A particle in a polyomino of 22 squares

· A B C D · ·
· E F G H I ·
J K L M N O P
Q R S T U V ·

A to V are unit squares. Bound the lowest eigenvalue λ of the continuum −∇² in the lettered region, with ψ = 0 on its walls. Then bound the probabilities of some well-occupied squares.

Bounds, including those on probabilities, are rounded outwards (lower ones down, upper ones up). Gaps and the probabilities' ranges come from the printed bounds.

Enlarging the region lowers λ, so the enclosing 7×4 box gives λ ≥ π²(1/49 + 1/16) ≥ 0.8182. Rounding it into a disc of the same area 22 also lowers it (Faber–Krahn), so λ ≥ 2.4048²π/22 ≥ 0.8258. Along a wall-to-wall chord of length ℓ, the kinetic energy is at least π²/ℓ² per unit probability. Summed over the axis-parallel chords through a point, 1/ℓ² is 1/49 + 1/16 = 65/784 in K, L, M and N; 1/36 + 1/16 = 13/144 in R, S, T and U; 1/25 + 1/16 = 41/400 in E, F, G and H; 1/16 + 1/16 = 1/8 in A, B, C and D; 1/49 + 1/9 = 58/441 in O; 1/36 + 1/9 = 5/36 in V; and no less in I, J, P and Q. So λ ≥ 65π²/784 ≥ 0.8182.

The inscribed 4×4 rectangle ABCDEFGHKLMNRSTU gives λ ≤ π²/8 ≤ 1.234. A better trial state mixes the normalized ground states of three rectangles, each extended by zero: u₁ on ABCDEFGHKLMNRSTU (4×4, level 1.234), u₂ on EFGHIKLMNORSTUV (5×3, level 1.492) and u₃ on JKLMNOQRSTUV (6×2, level 2.742). Where they overlap, (∫uᵢuⱼ, ∫∇uᵢ·∇uⱼ) is (0.828, 0.839) for u₁u₂; (0.561, 0.501) for u₁u₃; (0.770, 1.06) for u₂u₃. These are rounded to the safe side, and ψ = 10u₁ + 4u₂ + u₃ has ∫ψ² ≥ 200.62 and ∫|∇ψ|² ≤ 235.634, so λ ≤ 1.175.

Hersch's method gives each shared edge its own number p, and adds p∫ψ² over that edge to the energy on one side and −p∫ψ² on the other, which changes nothing in total. Each square then separates into intervals with these Robin coefficients at their ends (∞ at walls), and λ is at least the lowest square's level. The table gives each interval's two coefficients and its ground state, with rounded constants and coordinates measured within the square, and adds up the exact levels, each rounded down.

square | x ends: ground state | y ends: ground state | level ≥
A | (∞, −0.83): sin(0.702x) | (−0.82, ∞): sin(0.722(1−y)) | 0.492 + 0.520 = 1.012
B | (0.83, −0.12): cos(0.700x − 0.87) | (−0.82, ∞): sin(0.722(1−y)) | 0.490 + 0.520 = 1.010
C | (0.12, 0.4): cos(0.694x − 0.17) | (−0.82, ∞): sin(0.722(1−y)) | 0.481 + 0.520 = 1.001
D | (−0.4, ∞): sin(1.26(1−x)) | (−1.19, ∞): sinh(0.769(1−y)) | 1.598 − 0.593 = 1.005
E | (∞, −0.7): sin(0.921x) | (−0.35, 0.82): sin(0.397(1−y) + 0.45) | 0.847 + 0.157 = 1.004
F | (0.7, −0.11): cos(0.653x − 0.82) | (−0.04, 0.82): cos(0.767y + 0.052) | 0.426 + 0.587 = 1.013
G | (0.11, 0.35): cos(0.656x − 0.17) | (−0.05, 0.82): cos(0.759y + 0.066) | 0.430 + 0.575 = 1.005
H | (−0.35, 1.21): sin(0.581(1−x) + 0.45) | (−0.12, 1.19): cos(0.822y + 0.15) | 0.337 + 0.674 = 1.011
I | (−1.21, ∞): sinh(0.811(1−x)) | (−0.37, ∞): sin(1.29(1−y)) | −0.658 + 1.668 = 1.010
J | (∞, −1.74): sinh(1.61x) | (0.64, ∞): sin(1.90(1−y)) | −2.577 + 3.595 = 1.018
K | (1.74, −0.58): sin(0.329x + 0.19) | (0.65, 0.35): cos(0.952y − 0.60) | 0.108 + 0.905 = 1.013
L | (0.58, −0.1): cos(0.602x − 0.77) | (0.75, 0.04): cos(0.802y − 0.75) | 0.362 + 0.642 = 1.004
M | (0.1, 0.26): cos(0.586x − 0.17) | (0.76, 0.05): cos(0.813y − 0.75) | 0.343 + 0.661 = 1.004
N | (−0.26, 0.79): sin(0.524(1−x) + 0.59) | (0.74, 0.12): cos(0.854y − 0.71) | 0.275 + 0.728 = 1.003
O | (−0.79, 2.99): sinh(0.306(1−x) + 0.10) | (0.92, 0.37): cos(1.05y − 0.72) | −0.094 + 1.112 = 1.018
P | (−2.99, ∞): sinh(2.97(1−x)) | (∞, ∞): sin(πy) | −8.848 + 9.869 = 1.021
Q | (∞, −1): x | (∞, −0.64): sin(1.00y) | 1.005
R | (1, −0.48): sin(0.185x + 0.18) | (∞, −0.65): sin(0.990y) | 0.034 + 0.979 = 1.013
S | (0.48, −0.1): cos(0.542x − 0.72) | (∞, −0.75): sin(0.845y) | 0.294 + 0.713 = 1.007
T | (0.1, 0.24): cos(0.571x − 0.17) | (∞, −0.76): sin(0.828y) | 0.326 + 0.686 = 1.012
U | (−0.24, 0.73): cos(0.520x + 0.43) | (∞, −0.74): sin(0.861y) | 0.269 + 0.740 = 1.009
V | (−0.73, ∞): sin(0.876(1−x)) | (∞, −0.92): sin(0.486y) | 0.767 + 0.236 = 1.003

Hence λ ≥ 1.001, set by C. Subdividing tightens this. Each row below uses the optimal p on its grid for the lower bound, and Rayleigh–Ritz with piecewise biquadratic functions for the upper one. Graded parts grow as 1:3:5:… from both ends.

parts per side | numbers p | functions | lower | upper | gap/upper | time
1 | 33 | 67 | 1.008 | 1.040 | 3.1% | 9 ms
2 equal | 154 | 309 | 1.020 | 1.037 | 1.6% | 20 ms
4 equal | 660 | 1321 | 1.0274 | 1.0349 | 0.72% | 60 ms
8 equal | 2728 | 5457 | 1.0311 | 1.0344 | 0.32% | 0.3 s
8 graded | 2728 | 5457 | 1.0323 | 1.0342 | 0.18% | 0.3 s
16 graded | 11088 | 22177 | 1.03356 | 1.03406 | 0.048% | 1.7 s

The certificate's 1.001 closes 84% of the gap between Faber–Krahn's 0.8258 and the upper bound 1.03406.

Add a potential ±v where the ground state has probability P. As a trial state it gives λ(±v) ≤ λ ± vP, so with λ ≤ 1.03406, Hersch's lower bounds on λ(+v) and λ(−v) confine P.

place | v | λ(+v) ≥ | λ(−v) ≥ | proved range of P | best trial state
M | 0.2 | 1.06480 | 1.00003 | 15.3% to 17.1% | 16.2%
G | 0.2 | 1.06205 | 1.00273 | 13.9% to 15.7% | 14.8%
L | 0.2 | 1.05845 | 1.00618 | 12.1% to 14.0% | 13.1%
F | 0.2 | 1.05629 | 1.00843 | 11.1% to 12.9% | 12.0%